Weighted cluster bounds for the Hubbard model on the stub chain at n = 1

Spin-½ electrons move on an infinite one-dimensional lattice with sites A, B and C in each cell. Each cell's bonds, with the far end's cell offset in brackets, are of two types:
  α (backbone): A–B, B–A(1)
  β (stubs): A–C
Coordination numbers are 3 for A, 2 for B, and 1 for C.

  H = −Σ_bonds t T_ij + Σ_sites (U/2) q_i²,

with T_ij = Σ_σ (c†_iσ c_jσ + h.c.) and q_i = n_i − 1. Here t = 1 and U = 3. There is n = 1 electron per site, and e is the ground-state energy per site. How well do clusters of 2 to 8 sites, and stars, bound e from below?

Bounds are rounded outwards (lower ones down, upper ones up), and levels are rounded down unless marked “about”. Unless stated otherwise, gaps and percentages come from the printed numbers.

Single bonds. Sharing each site's terms equally among its bonds writes H as a sum of two-site operators h.
  α, 2 per cell (1 = A, 2 = B): h = −T_12 + 0.5 q_1² + 0.75 q_2². Its covalent and even ionic singlets form [[0, −2], [−2, 1.25]]. With N = 0 to 4 electrons the lowest levels are 1.25, 0.625 − 0.125√65 ≥ −0.3828, 0.625 − 0.125√281 ≥ −1.4704, 0.625 − 0.125√65 ≥ −0.3828 and 1.25.
  β, 1 per cell (1 = A, 2 = C): h = −T_12 + 0.5 q_1² + 1.5 q_2². Its covalent and even ionic singlets form [[0, −2], [−2, 2]]. The levels are 2, 1 − 0.5√5 ≥ −0.1181, 1 − √5 ≥ −1.2361, 1 − 0.5√5 ≥ −0.1181 and 2.
The minima add, so e ≥ [2 × (−1.4704) − 1.2361]/3 = −1.3923.

Stars. Give each site its own terms and half of each of its bonds. Its neighbours then enter through a single orbital 2, with hopping ½√(Σt²).
  A: Σt² = 3 × 1², so h = −√0.75 T_12 + 1.5 q_1², with lowest levels 1.5, 0.75 − 0.25√21 ≥ −0.3957, 0.75 − 0.25√57 ≥ −1.1375, 0.75 − 0.25√21 ≥ −0.3957 and 1.5 for N = 0 to 4.
  B: Σt² = 2 × 1², so h = −√0.5 T_12 + 1.5 q_1², with lowest levels 1.5, 0.75 − 0.25√17 ≥ −0.2808, 0.75 − 0.25√41 ≥ −0.8508, 0.75 − 0.25√17 ≥ −0.2808 and 1.5 for N = 0 to 4.
  C: Σt² = 1², so h = −0.5 T_12 + 1.5 q_1², with lowest levels 1.5, 0.75 − 0.25√13 ≥ −0.1514, −0.5, 0.75 − 0.25√13 ≥ −0.1514 and 1.5 for N = 0 to 4.
So e ≥ [−1.1375 − 0.8508 − 0.5000]/3 ≥ −0.8295.

Upper bounds come from trial states. Uncorrelated sites, filled at random so as to minimize just the on-site terms, have energy 0. A Hartree–Fock state (local spins up to 0.41, a net spin of 0.17 per site) gives e ≤ −0.5726. Matrix-product states of bond dimension 16 and 40 give e ≤ −0.6336 and −0.6338, the last with Sᶻ = 1/2 per cell. A gap is the distance from a lower bound to −0.6338, relative to the energy 0.6338 gained over the uncorrelated sites.

Anderson's clusters. Averaging a ground state over the lattice's symmetries keeps its energy and gives equivalent terms equal means. So if a cluster operator h has the same total coefficient, for each type of term, as one cell of H, then 3e = ⟨h⟩, which is at least the lowest level λ of h over all sectors of particle number and Sᶻ. Particle–hole symmetry makes a chemical potential unnecessary. A cluster's means refer to the lowest state of h, or to a mixture if there are several. The table gives the lower bound on e when each total is shared equally, and when the shares are optimized. Sites are named by position, so B1 is site B of cell 1.
row | sites | shape | bonds | largest sector | equal weights | optimized | gap | seconds
(a) | A0 B0 C0 | path | 1α 1β | 9 | −1.0189 | −1.0189 | 61% | <0.1
(b) | B0 A1 B1 C1 | star | 2α 1β | 36 | −0.7263 | −0.7263 | 15% | <0.1
(c) | A0 B0 C0 A1 C1 | path | 2α 2β | 100 | −0.7945 | −0.7945 | 25% | <0.1
(d) | A0 B0 A1 B1 C1 | tree | 3α 1β | 100 | −0.8136 | −0.6854 | 8.1% | 0.1
(e) | A0 B0 C0 A1 B1 C1 | tree | 3α 2β | 400 | −0.7429 | −0.6833 | 7.8% | 0.4
(f) | A0 B0 A1 B1 C1 A2 | tree | 4α 1β | 400 | −0.8721 | −0.6695 | 5.6% | 0.2
(g) | B0 A1 B1 C1 A2 B2 C2 | tree | 4α 2β | 1225 | −0.6869 | −0.6536 | 3.1% | 0.6
(h) | A0 B0 C0 A1 B1 C1 A2 C2 | tree | 4α 3β | 4900 | −0.7233 | −0.6649 | 4.9% | 7
With equal weights (c), (d), (e), (f) and (h) each lose to some smaller cluster. Optimized, (d) with 5 sites beats every equal-weight row.

Number the sites as listed, from 1. Row (d) has bonds α 12 23 34, β 35. Its optimized weights round to
  h = −0.23 T_12 − 1.01 T_23 − 0.76 T_34 − T_35 − 0.11 q_1² + 1.61 q_3² + 1.21 q_2² + 0.29 q_4² + 1.5 q_5².
With 0, 1, 2, … electrons the lowest levels are about 4.50, 1.46, −0.79, −1.73, −2.051, −2.057, −2.051, −1.73, −0.79, 1.46, 4.50. The proved minimum gives e ≥ −2.0568/3 = −0.6856. A separate certificate, not shown, has less rounded coefficients, and its own minimum over all particle numbers gives −0.6854.

Row (e) has bonds α 12 24 45, β 13 46. Its optimized weights round to
  h = −0.27 T_12 − 1.01 T_24 − 0.72 T_45 − 0.07 T_13 − 0.93 T_46 − 0.08 q_1² + 1.58 q_4² + 1.26 q_2² + 0.24 q_5² + 0.15 q_3² + 1.35 q_6².
The levels are about 4.50, 1.56, −0.61, −1.52, −1.81, −2.00, −2.050, −2.00, −1.81, −1.52, −0.61, 1.56, 4.50. The proved minimum gives e ≥ −2.0499/3 = −0.6833.

Row (f) has bonds α 12 23 34 46, β 35. Its optimized weights round to
  h = −0.3(T_12 + T_46)/2 − 1.7(T_23 + T_34)/2 − T_35 − 0.09(q_1² + q_6²)/2 + 1.59 q_3² + 1.5(q_2² + q_4²)/2 + 1.5 q_5².
The levels are about 4.50, 1.56, −0.59, −1.42, −1.969, −2.008, −2.009, −2.008, −1.969, −1.42, −0.59, 1.56, 4.50. The proved minimum gives e ≥ −2.0091/3 = −0.6697. A separate certificate with less rounded coefficients gives −0.6695.

Row (g) has bonds α 12 23 35 56, β 24 57. In its certificate, h is the sum over rows of the coefficient times the average of the operators.
operators | equal share | mean at equal shares (uncertified) | optimized coefficient, rounded
T_ij on α bonds, total −2:
  T_12, T_56 | 1/2 | 1.15 | −0.63
  T_23, T_35 | 1/2 | 0.95 | −1.37
q_i² on B, total 1.5:
  q_1², q_6² | 2/3 | 0.18 | −0.06
  q_3² | 1/3 | 0.26 | 1.56
The terms that leave no choice add −(T_24 + T_57)/2 + 1.5(q_2² + q_5²)/2 + 1.5(q_4² + q_7²)/2.
The levels are about 4.50, 2.23, 0.57, −0.57, −1.45, −1.91, −1.959, −1.961, −1.959, −1.91, −1.45, −0.57, 0.57, 2.23, 4.50. The proved minimum gives e ≥ −1.9608/3 = −0.6536. Equal weights let ⟨T_12⟩ exceed ⟨T_23⟩ by 0.20, and the optimum brings both to about 1.00.

Reweighting (g) gains 0.0333, or 63% of its gap at equal weights. By the unrounded bounds of separate runs, reweighting only q_i² gives 10% of that gain and only T_ij gives 8%.

The gap 0.0198 of (g) splits among the terms of H by the difference of their uncertified means:
term | coefficient per site | mean in the bound | in the best trial state | part of the gap
T_ij on α bonds | −2/3 | 0.9984 | 0.9231 | 0.0502
T_ij on β bonds | −1/3 | 1.0118 | 1.0941 | −0.0274
q_i² on A | 0.5 | 0.3252 | 0.3106 | −0.0073
q_i² on B | 0.5 | 0.2249 | 0.2265 | 0.0008
q_i² on C | 0.5 | 0.1486 | 0.1554 | 0.0034
These approximate parts add up to 0.0197.

Result: −0.6536 ≤ e ≤ −0.6338, a gap of 3.1%. The lower bound comes from row (g), as worked above. The best mean-field energy found, −0.5726, is too high by 0.0612 to 0.0810.